The order of the low levels of Li₂⁴⁺ beside a charge −1 (equilateral triangle, R = 1.25 bohr)

Two electrons move in the continuum around fixed point charges: Li(1), Li(2) and X form an equilateral triangle of side R, where R = 1.25. In atomic units Ĥ = h₁ + h₂ + 1/r₁₂, with h = −∇²/2 − 3/r_Li(1) − 3/r_Li(2) + 1/r_X. Energies omit the Coulomb energy among the centres, −2·3/1.25 + 9/1.25 = 2.4. The point group is C2v, with Li(1) at (0, 0.63, −0.15), Li(2) at (0, −0.63, −0.15) and X at (0, 0, 0.93). Levels are numbered 1¹A₁, 2¹A₁, … in each sector. How much of their order can be proved?

Bounds are rounded outwards (lower ones down, upper ones up). Gaps come from the printed numbers.

The states of h below −0.66 are counted by the eigenvalues above 1 of its Birman–Schwinger kernel. Expanding that in 1950 Sturmians, with a bound on the rest, shows that eigenvalue number 30 is at most 0.972, so there are only 29: 12×a₁ + 7×b₂ + 7×b₁ + 3×a₂. Gaussian orbitals |i⟩ approximate those, and 3×a₁ + 2×b₂ + a₂ + b₁ more allow for correlation. Bounds on their residuals prove h ≥ Σ eᵢ|i⟩⟨i| − 0.66(1 − P), where P projects on all 36. These are the main ones used below, with their radius about the centre of |charge|, their mean inverse distance from each kind of centre (which shows where they sit) and their e:

orbital | √⟨r²⟩ | ⟨1/r_Li(1)⟩ | ⟨1/r_X⟩ | e
1a₁ | 0.781 | 1.89 | 0.81 | −6.557
1b₂ | 0.883 | 2.02 | 0.77 | −5.522
1b₁ | 1.40 | 0.85 | 0.64 | −2.567
2a₁ | 1.53 | 0.85 | 0.61 | −2.487
3a₁ | 1.9 | 0.71 | 0.58 | −2.068
2b₂ | 2.3 | 0.65 | 0.43 | −1.771
4a₁ | 1.7 | 0.84 | 0.70 | −1.770
1a₂ | 2.0 | 0.64 | 0.50 | −1.555
3b₂ | 2.1 | 0.61 | 0.56 | −1.477

Without repulsion a configuration has its bare energy, the sum of its e. A state with an electron outside P is only known to lie above −6.557 − 0.66 = −7.217, a ceiling on every bound from these orbitals. Bazley's projection restores part of the repulsion: by Cauchy–Schwarz, 1/r₁₂ is at least the operator that is (Q r₁₂ Q)⁻¹ on a set Q of configurations and 0 elsewhere, so that replacement lowers every level. Here Q holds all 1296 products, and the true Ĥ in the same space gives upper bounds (29 s). Each gap is relative to the level's distance below the one-electron ion at −6.553.

level | leading configuration (uncertified) | its bare energy | lower | upper | gap
1¹A₁ | (1a₁)² 94% | −6.557 − 6.557 = −13.114 | −11.934 | −11.872 | 1.2%
1³B₂ | 1a₁ 1b₂ over 99% | −6.557 − 5.522 = −12.079 | −11.291 | −11.271 | 0.42%
1¹B₂ | 1a₁ 1b₂ 97% | −6.557 − 5.522 = −12.079 | −10.452 | −10.262 | 5.1%
2¹A₁ | (1b₂)² 91% | −5.522 − 5.522 = −11.044 | −9.771 | −9.622 | 4.9%
1³B₁ | 1a₁ 1b₁ 97% | −6.557 − 2.567 = −9.124 | −8.404 | −8.382 | 1.2%
1³A₁ | 1a₁ 2a₁ 95% | −6.557 − 2.487 = −9.044 | −8.350 | −8.328 | 1.2%
1¹B₁ | 1a₁ 1b₁ 95% | −6.557 − 2.567 = −9.124 | −8.323 | −8.278 | 2.6%
3¹A₁ | 1a₁ 2a₁ 90% | −6.557 − 2.487 = −9.044 | −8.274 | −8.228 | 2.7%
2³A₁ | 1a₁ 3a₁ 93% | −6.557 − 2.068 = −8.625 | −8.048 | −8.028 | 1.4%
4¹A₁ | 1a₁ 3a₁ 87% | −6.557 − 2.068 = −8.625 | −7.995 | −7.956 | 2.8%
2³B₂ | 1a₁ 2b₂ 95% | −6.557 − 1.771 = −8.328 | −7.829 | −7.811 | 1.4%
2¹B₂ | 1a₁ 2b₂ 90% | −6.557 − 1.771 = −8.328 | −7.810 | −7.780 | 2.4%
3³A₁ | 1a₁ 4a₁ 90% | −6.557 − 1.770 = −8.327 | −7.696 | −7.659 | 3.3%
5¹A₁ | 1a₁ 4a₁ 80% | −6.557 − 1.770 = −8.327 | −7.654 | −7.587 | 6.5%
1¹A₂ | 1a₁ 1a₂ 79% | −6.557 − 1.555 = −8.112 | −7.611 | −7.589 | 2.1%
1³A₂ | 1a₁ 1a₂ 85% | −6.557 − 1.555 = −8.112 | −7.599 | −7.574 | 2.4%
3¹B₂ | 1a₁ 3b₂ 83% | −6.557 − 1.477 = −8.034 | −7.541 | −7.517 | 2.5%
3³B₂ | 1a₁ 3b₂ 87% | −6.557 − 1.477 = −8.034 | −7.537 | −7.513 | 2.5%

The same calculation puts every other level at −7.420 or above, so exactly 10·1 + 8·3 = 34 states lie lower, counting each level's spin and spatial degeneracy. The proved order is 1¹A₁ < 1³B₂ < 1¹B₂ < 2¹A₁ < 1³B₁ < 1³A₁ < 1¹B₁ < 3¹A₁ < 2³A₁ < 4¹A₁ < 2³B₂ < 2¹B₂ < 3³A₁ < {5¹A₁, 1¹A₂, 1³A₂} < {3¹B₂, 3³B₂}, with overlapping enclosures in braces. Repulsion puts 1³A₁ below 1¹B₁, although 1a₁ 2a₁ starts 0.080 above 1a₁ 1b₁.

Separate Temple–Lehmann bounds with correlated Gaussians narrow 1¹A₁ to [−11.8765198, −11.8765007], 1³B₂ to [−11.2723005, −11.2722680], 1¹B₂ to [−10.2811986, −10.2811754] and 2¹A₁ to [−9.63690, −9.63676].

Where one configuration makes up at least half of both a triplet and a singlet of the same symmetry, the best of these enclosures test Hund's rule. The means are those of the pure configuration in each spin:

configuration | levels | ⟨r₁₂⟩ | ⟨1/r₁₂⟩ | singlet − triplet | lower level
1a₁ 1b₂ | 1³B₂, 1¹B₂ | 1.37, 0.704 | 0.811, 1.93 | [0.9910694, 0.9911251] | triplet
1a₁ 1b₁ | 1³B₁, 1¹B₁ | 1.52, 1.39 | 0.773, 0.926 | [0.059, 0.126] | triplet
1a₁ 2a₁ | 1³A₁, 3¹A₁ | 1.56, 1.45 | 0.753, 0.900 | [0.054, 0.122] | triplet
1a₁ 3a₁ | 2³A₁, 4¹A₁ | 1.91, 1.87 | 0.629, 0.746 | [0.033, 0.092] | triplet
1a₁ 2b₂ | 2³B₂, 2¹B₂ | 2.18, 2.17 | 0.549, 0.615 | [0.001, 0.049] | triplet
1a₁ 4a₁ | 3³A₁, 5¹A₁ | 1.70, 1.67 | 0.716, 0.828 | [0.005, 0.109] | triplet
1a₁ 1a₂ | 1³A₂, 1¹A₂ | 2.00, 1.99 | 0.602, 0.642 | [−0.037, 0.010] | undecided
1a₁ 3b₂ | 3³B₂, 3¹B₂ | 2.09, 2.08 | 0.579, 0.616 | [−0.028, 0.020] | undecided